Pairing of 15 active spin-½ fermions in an evenly spaced ladder of 6-fold levels: quasi-spin bounds

The model keeps four levels at ε = 0, 1, 2, 3 (in model units), with room for 3, 3, 3, 3 time-reversed pairs. Of the 15 spin-½ fermions, one in level 1 stays unpaired (seniority 1), and its fixed energy 0 is left out. With p_j pairs in level j, and S₊ = Σ S_j₊ creating a pair in any state,
H = 2 p₂ + 4 p₃ + 6 p₄ − G S₊S₋, G = 1.5.
Bound the lowest energy E in this sector.

Bounds are rounded outwards (lower ones down, upper ones up), and the terms that go into them to the safe side. Gaps come from the printed numbers, unless stated otherwise.

Blocking leaves Ω = 2, 3, 3, 3 places for 7 pairs. The levels are quasi-spins 1, 3/2, 3/2, 3/2, with S_j₊S_j₋ = p_j(Ω_j − p_j + 1). The Fermi sea p = (2, 3, 2, 0) gives E ≤ 14 − 1.5·(2·1 + 3·1 + 2·2) = 0.5. The total quasi-spin is ≤ 11/2, so its Casimir gives S₊S₋ ≤ 7·5 = 35 and E ≥ 14 − 1.5·35 = −38.5. The state φ that attains 35 fills each level to 7/11, and has energy (7/11)·36 − 52.5 ≤ −29.5.

Cauchy–Schwarz. Here the hole ordering S₊S₋ = S₋S₊ + 3 does better. With weights w = 0.21, 0.27, 0.26, 0.26 of sum 1, S₋S₊ ≤ Σ S_j₋S_j₊/w_j, so H ≥ Σ f_j(p_j) − 4.5 with convex f_j:
f₁ = −(1.5/0.21)(p + 1)(2 − p), increments 0, 14.3
f₂ = 2 p − (1.5/0.27)(p + 1)(3 − p), increments −3.6, 7.6, 18.7
f₃ = 4 p − (1.5/0.26)(p + 1)(3 − p), increments −1.8, 9.8, 21.3
f₄ = 6 p − (1.5/0.26)(p + 1)(3 − p), increments 0.2, 11.8, 23.3
The 7 smallest increments end at 11.8 (next: 14.3) and give p = (1, 2, 2, 2), so E ≥ −14.29 − 12.67 − 9.31 − 5.31 − 4.5 ≥ −46.1.

Pair vibrations (RPA). Close the lowest three levels, with eight pairs and energy 18. Let b = S_j₋/√Ω_j above and S_j₊/√Ω_j below. Then b†b is at most the number of excitations and [b, b†] ≤ 1, so Bogoliubov's sum of squares for true bosons, if stable, still bounds H from below. Give the bosons the coupling 0.13, and bound the other 1.37 of G by the Casimir. The modes solve
2/z + 3/(z − 2) + 3/(z − 4) + 3/(6 − z) = 1/0.13.
At z = 4.82 the left side is at most 0.415 + 1.064 + 3.659 + 2.543 < 1/0.13, so this chemical potential is stable, and the roots below that are ≤ 0.21, 2.39 and 4.82. Their shifts from the closed levels give the zero-point energy, and the missing pair counts at the chemical potential, so E ≥ 18 − 4.82 − (0.21 − 0) − (2.39 − 2) − (4.82 − 4) − 1.37·35 ≥ −36.2.

Two-level pieces. Write H as a sum of three pieces, each with one step of the spectrum and a share of G, so that E is at least the sum of their minima. With q pairs above level k, a piece is tridiagonal in q, for two quasi-spins that Perron–Frobenius makes maximal.
k | piece | quasi-spins | q | lowest ≥
1 | 2 q − 0.39 S₊S₋ | 1, 9/2 | 5 to 7 | −2.540
2 | 2 q − 0.57 S₊S₋ | 5/2, 3 | 2 to 6 | −12.752
3 | 2 q − 0.54 S₊S₋ | 4, 3/2 | 0 to 3 | −15.473
Piece 1 has diagonal (−0.53, 1.86, 5.81) and off-diagonal −0.39·(√48, √42). Shifted by 2.540, its pivots are 2.01, 0.768, 0.029 > 0.
Piece 2 has diagonal (−4.55, −5.4, −3.97, −0.26, 5.73) and off-diagonal −0.57·(√60, √96, √90, √48). Shifted by 12.752, its pivots are 8.20, 4.98, 2.51, 0.856, 0.26 > 0.
Piece 3 has diagonal (−7.56, −9.34, −8.96, −6.42) and off-diagonal −0.54·(√42, √72, √60). Shifted by 15.473, its pivots are 7.91, 4.59, 1.93, 0.0072 > 0.
Summing all three, E ≥ −30.765.

Barta. No off-diagonal element of H is positive, so E is at least the least local energy Hψ/ψ of any ψ > 0. With the amplitude Π x_j^p_j on each placement of the 7 pairs, Hψ/ψ = Σ 2ε_j p_j − G[7 + (Σ p_j/x_j)(Σ (Ω_j − p_j) x_j)]. For x = 1, 0.8994, 0.8001, 0.7005, the five lowest of the 28 fillings p and the highest are
(0, 1, 3, 3): 32 − 1.5·(7 + 9.1441·3.7988) ≥ −30.605
(1, 0, 3, 3): 30 − 1.5·(7 + 9.0322·3.6982) ≥ −30.605
(2, 2, 0, 3): 22 − 1.5·(7 + 8.5064·3.2997) ≥ −30.603
(2, 3, 2, 0): 14 − 1.5·(7 + 7.8353·2.9016) ≥ −30.603
(2, 3, 0, 2): 18 − 1.5·(7 + 8.1907·3.1008) ≥ −30.597
(0, 3, 3, 1): 24 − 1.5·(7 + 8.5127·3.401) ≥ −29.928
So E ≥ −30.605.

The projected BCS state (S₁₊ + 0.89 S₂₊ + 0.79 S₃₊ + 0.7 S₄₊)⁷|blocked⟩/7! has a squared norm of about 24.1, the t⁷ coefficient of (1 + t)² (1 + 0.7921 t)³ (1 + 0.6241 t)³ (1 + 0.49 t)³. It has ⟨p⟩ ≈ 1.46, 2.03, 1.85, 1.66 and, from unrounded values, Σ 2ε_j⟨p_j⟩ ≤ 21.4122 and ⟨S₊S₋⟩ ≥ 34.51272, so E ≤ 21.4122 − 1.5·34.51272 ≤ −30.356. Barta's least and greatest local energies Hψ/ψ for a converged ψ > 0 (28 components, 10 ms) give −30.358 ≤ E ≤ −30.357, with ⟨p⟩ ≈ 1.46, 2.04, 1.85, 1.65. That upper bound is a gain of 30.857 on the sea, of which this projected state misses 0.0032%.

The column G = 1.5 gives the gap from each lower bound above to −30.357, as a share of that gain. The other two use their own gains, and retuned, unrounded bounds.
method | G = 0.375 | G = 1.5 | G = 6 | time
Casimir | 163% | 26% | 5.9% | <1 ms
Cauchy–Schwarz | 75% | 51% | 47% | 20 ms
bosons | 99.98% | 19% | 4.3% | 40 ms
two-level pieces | 27% | 1.3% | 0.072% | 10 ms
Barta | 17% | 0.80% | 0.044% | 10 ms